Γ₈⊗t₂ Jahn–Teller model: which of two sectors lies lower

An electronic quartet is coupled to three degenerate vibrations aᵢ through Hermitian 4×4 matrices with ΓᵢΓₖ + ΓₖΓᵢ = 2δᵢₖ. Their number of quanta, N = Σaᵢ†aᵢ, has no cut-off, and in units of one quantum
H = N + ΣᵢΓᵢ(aᵢ + aᵢ†).
E₁ is the lowest energy among the states that H connects to a state with no quanta, and E₂ the same for a state of two quanta that ΣΓᵢaᵢ annihilates. Enclose E₂ − E₁.

Bounds are rounded outwards (lower ones down, upper ones up), and pivots are rounded down. Gaps come from the printed numbers.

First sector. With A = ΣΓᵢaᵢ, anticommutation gives AA† + A†A = 2N + 3. So repeated A† generates a chain from N = 0, along which A†A takes the values 0, 3, 2, 5, 4, …. In this chain d(n) = ⟨n|H|n⟩ and β(n) = ⟨n−1|H|n⟩², counting sites from 0.
d(2j) = 2j, β(2j) = 2j.
d(2j+1) = 2j + 1, β(2j+1) = 2j+3.
Thus d = 0, 1, 2, 3, 4, 5, 6, 7, … and β = 0, 3, 2, 5, 4, 7, 6, 9, ….

Second sector. The other chain is built likewise from N = 2, along which A†A takes the values 0, 7, 2, 9, 4, ….
d(2j) = 2j + 2, β(2j) = 2j.
d(2j+1) = 2j + 3, β(2j+1) = 2j+7.
Thus d = 2, 3, 4, 5, 6, 7, 8, 9, … and β = 0, 7, 2, 9, 4, 11, 6, 13, ….

In the first sector, ψ = (20, −19, 11, −6, 2) has Σψ² = 922 and Σdψ² = 361 + 242 + 108 + 16 = 727, and the links subtract 2(380√3 + 209√2 + 66√5 + 12√4) ≥ 2250.66, so ⟨H⟩ ≤ (727 − 2250.66)/922 ≤ −1.652. For any weight q > 0, a link can lower the energy by at most qψ(n)² + (β/q)ψ(n−1)², by a completed square. So H ≥ diag R, with R(n) = d(n) − q(n) − β(n+1)/q(n+1) and q(0) = 0. In the second sector, q(2j) = 0.5(2j) and q(2j+1) = 0.5(2j+7) give
R(2j) = 2j + 2 − 0.5(2j) − 2 = j,
R(2j+1) = 2j + 3 − 0.5(2j+7) − 2 = j − 2.5.
Beyond site 4, R(n) ≥ R(5) = −0.5 ≥ x = −0.534, so there the pivots of H − x, eliminated inwards by p(n) = d(n) − x − β(n+1)/p(n+1), are at least q(n). From q(5) = 5.5, rounding down:
p(4): 6.534 − 11/5.5 → 4.534
p(3): 5.534 − 4/4.534 → 4.651
p(2): 4.534 − 9/4.651 → 2.598
p(1): 3.534 − 2/2.598 → 2.764
p(0): 2.534 − 7/2.764 → 0.001
All are positive, so E₂ ≥ −0.534 > −1.652 ≥ E₁.

Conversely, for E₂, ψ = (20, −19, 10, −6, 2) has Σψ² = 901 and Σdψ² = 800 + 1083 + 400 + 180 + 24 = 2487, and the links subtract 2(380√7 + 190√2 + 60√9 + 12√4) ≥ 2956.17, so ⟨H⟩ ≤ (2487 − 2956.17)/901 ≤ −0.52. For E₁, q(2j) = 0.625(2j) and q(2j+1) = 0.625(2j+3) give
R(2j) = 2j − 0.625(2j) − 1.6 = 0.75j − 1.6,
R(2j+1) = 2j + 1 − 0.625(2j+3) − 1.6 = 0.75j − 2.475.
Beyond site 4, R(n) ≥ R(5) = −0.975 ≥ x = −1.668, and from q(5) = 4.375:
p(4): 5.668 − 7/4.375 → 4.068
p(3): 4.668 − 4/4.068 → 3.684
p(2): 3.668 − 5/3.684 → 2.31
p(1): 2.668 − 2/2.31 → 1.802
p(0): 1.668 − 3/1.802 → 0.003
Hence 1.118 ≤ E₂ − E₁ ≤ −0.52 + 1.668 = 1.148.

With more digits, and the two gaps' sum relative to the splitting of about 1.13:
last site kept | E₁ | E₂ | both gaps/splitting | decided | time
1 | [−2.06, −1.30] | [−1.50, −0.19] | 1.8 | no | 6 ms
2 | [−1.73, −1.52] | [−1.50, −0.38] | 1.2 | yes | 5 ms
4 | [−1.667, −1.653] | [−0.534, −0.520] | 0.025 | yes | 7 ms
5 | [−1.6639, −1.6605] | [−0.5331, −0.5287] | 0.0069 | yes | 7 ms
7 | [−1.662191, −1.662118] | [−0.530179, −0.530091] | 1.4e-4 | yes | 6 ms
So 1.13193 ≤ E₂ − E₁ ≤ 1.13210 from the last row, against 2 without the coupling. The last row's upper states have ⟨N⟩ ≈ 0.865, against ⟨N⟩ ≈ 2.81 (uncertified).

With the couplings scaled by λ:
λ | E₂ − E₁
0.25 | [1.82, 1.83]
0.5 | [1.57, 1.58]
0.75 | [1.34, 1.35]
1 | [1.13, 1.14]
1.25 | [0.939, 0.940]
1.5 | [0.769, 0.770]
2 | [0.505, 0.506]